Is there a gap in a qutrit chain with the moves 02 ↔ 11 and 12 ↔ 21?

Each site of an infinite chain has the states |0⟩, |1⟩, |2⟩, and H = Σhᵢ, where hᵢ acts on 2 consecutive sites as P₁ + P₂ + (1/2)P₃, with orthogonal projectors on
P₁: |02⟩ − |11⟩
P₂: 2|12⟩ − |21⟩
P₃: |10⟩
Bound Δ, the infimum of the positive spectrum over all finite defects and domain walls between zero-energy states.

All bounds are rounded outwards (lower ones down, upper ones up). The percentage width comes from the printed bounds, as does the percentage after “at least”, which is rounded down.

The moves conserve the count N(1) + 2N(2). Up to period 3, the repeating patterns on which no term acts are 0 and 2.

Upper bounds. H maps a finite defect in such patterns only to other shapes and positions of it, and any positive level among these is at least Δ (z is the Bloch phase per step, tried at ±1). A search of hundreds of defects for low levels gave these examples:
- …000 201 000… and …000 1101 000… form a closed class, which stays in place. On it 2H = [[2,−1], [−1,3]]. Here the lowest level is (5 − √5)/4 ≤ 0.6910.
- …222 1 222… only hops, in steps of 1. On it 5H = 5 − 2z − 2z⁻¹. At z = 1 this is 1/5.
- …000 2 000… and …000 11 000… form a closed class, which stays in place. On it 2H = [[1,−1], [−1,2]]. Here the lowest level is (3 − √5)/4 ≤ 0.1910.
- …222 02 000… reaches more than 1000 shapes. Keeping 3, 10, 40, 200, 1000 of them, always adding the narrowest neighbour (widths up to 3, 5, 9, 20, 45), and minimizing ⟨H²⟩/⟨H⟩, which ignores zero modes, gives Δ ≤ 0.238, 0.203, 0.1893, 0.1889, 0.1889.

On 3 sites, h₁+h₂ splits the strings on which it acts into connected classes:
002 011: [[1,−1], [−1,1]]/2, eigenvalues 0, 1
010 (and 2 more with this spectrum): 1/2
012 021 102 111: [[8,−4,0,0], [−4,7,0,−5], [0,0,10,−5], [0,−5,−5,10]]/10, characteristic polynomial 40x⁴ − 140x³ + 156x² − 59x + 4, eigenvalues 0.0858, 0.626, 1.11, 1.68
020 110: [[1,−1], [−1,2]]/2, characteristic polynomial 4x² − 6x + 1, eigenvalues (3 − √5)/4, (3 + √5)/4
022 112 121 202 211: [[5,−5,0,0,0], [−5,13,−4,0,0], [0,−4,10,0,−4], [0,0,0,5,−5], [0,0,−4,−5,7]]/10, characteristic polynomial x(50x⁴ − 200x³ + 267x² − 134x + 19), eigenvalues 0, 0.230, 0.740, 1.26, 1.77
120 210: [[8,−4], [−4,7]]/10, characteristic polynomial 10x² − 15x + 4, eigenvalues (15 − √65)/20, (15 + √65)/20
122 212 221: [[4,−2,0], [−2,5,−2], [0,−2,1]]/5, eigenvalues 0, 3/5, 7/5

Lower bounds. Let εₘ be the least nonzero level of m consecutive terms with open ends. Terms more than 1 apart commute, so their products are ≥ 0, and ‖h‖ ≤ 1. Squaring the block and adding its translates, as Knabe did, then gives Δ ≥ (mεₘ − 1)/(m − 1), which no length below makes positive. More flexibly, a semidefinite program makes Σᵢⱼhᵢhⱼ/(m − |i − j|) − γΣhᵢ/m + Y⊗1 − 1⊗Y ≥ 0 on the block, where Y acts on the excited states of m − 1 terms, within each class of strings that they connect. Over all translates Y cancels and only distant products are missing, so H² ≥ γH and Δ ≥ γ.
m | largest matrix | εₘ ≥ | in the class of | unknowns in Y | γ | seconds
2 | 5 | 0.0857 | 012 | 3 | fails (≈ −0.50) | 0.02
3 | 12 | 0.0773 | 0122 | 33 | 0.118 | 0.1
4 | 30 | 0.0745 | 01222 | 233 | 0.165 | 0.4
5 | 76 | 0.0735 | 012222 | 1524 | 0.1809 | 2
6 | 196 | 0.0732 | 0122222 | – | not run | 0.3

What mattered at m = 5. Each version of that inequality is limited by a worst block state (uncertified), whose products at distance 0, 1, … add up to about the best γ, in units of its energy. With Y = 0 it has <1, 3, 11, 58, 28% of its energy on successive terms, whereas Y forces equal shares.
version | % of its energy in the leading parts of h | products by distance | γ
Y = 0 | P₃: 46, P₁: 39, P₂: 15 | 0.771, −0.878, 0.021, 0.001, 0.0001 | none
no products beyond distance 1 | P₂: 69, P₁: 31 | 1.0000, −0.9907 | 0.00929
full | P₂: 77, P₁: 23 | 1.000, −0.832, 0.006, 0.003, 0.003 | 0.1809

So 0.1809 ≤ Δ ≤ 0.1889, a width of 4.2% of the upper bound. The level ε₆ ≤ 0.0733, with ≈0, <1, 1, 7, 64, 28% of its energy on successive terms, lies at least 59% below Δ: the ends put it inside the bulk gap.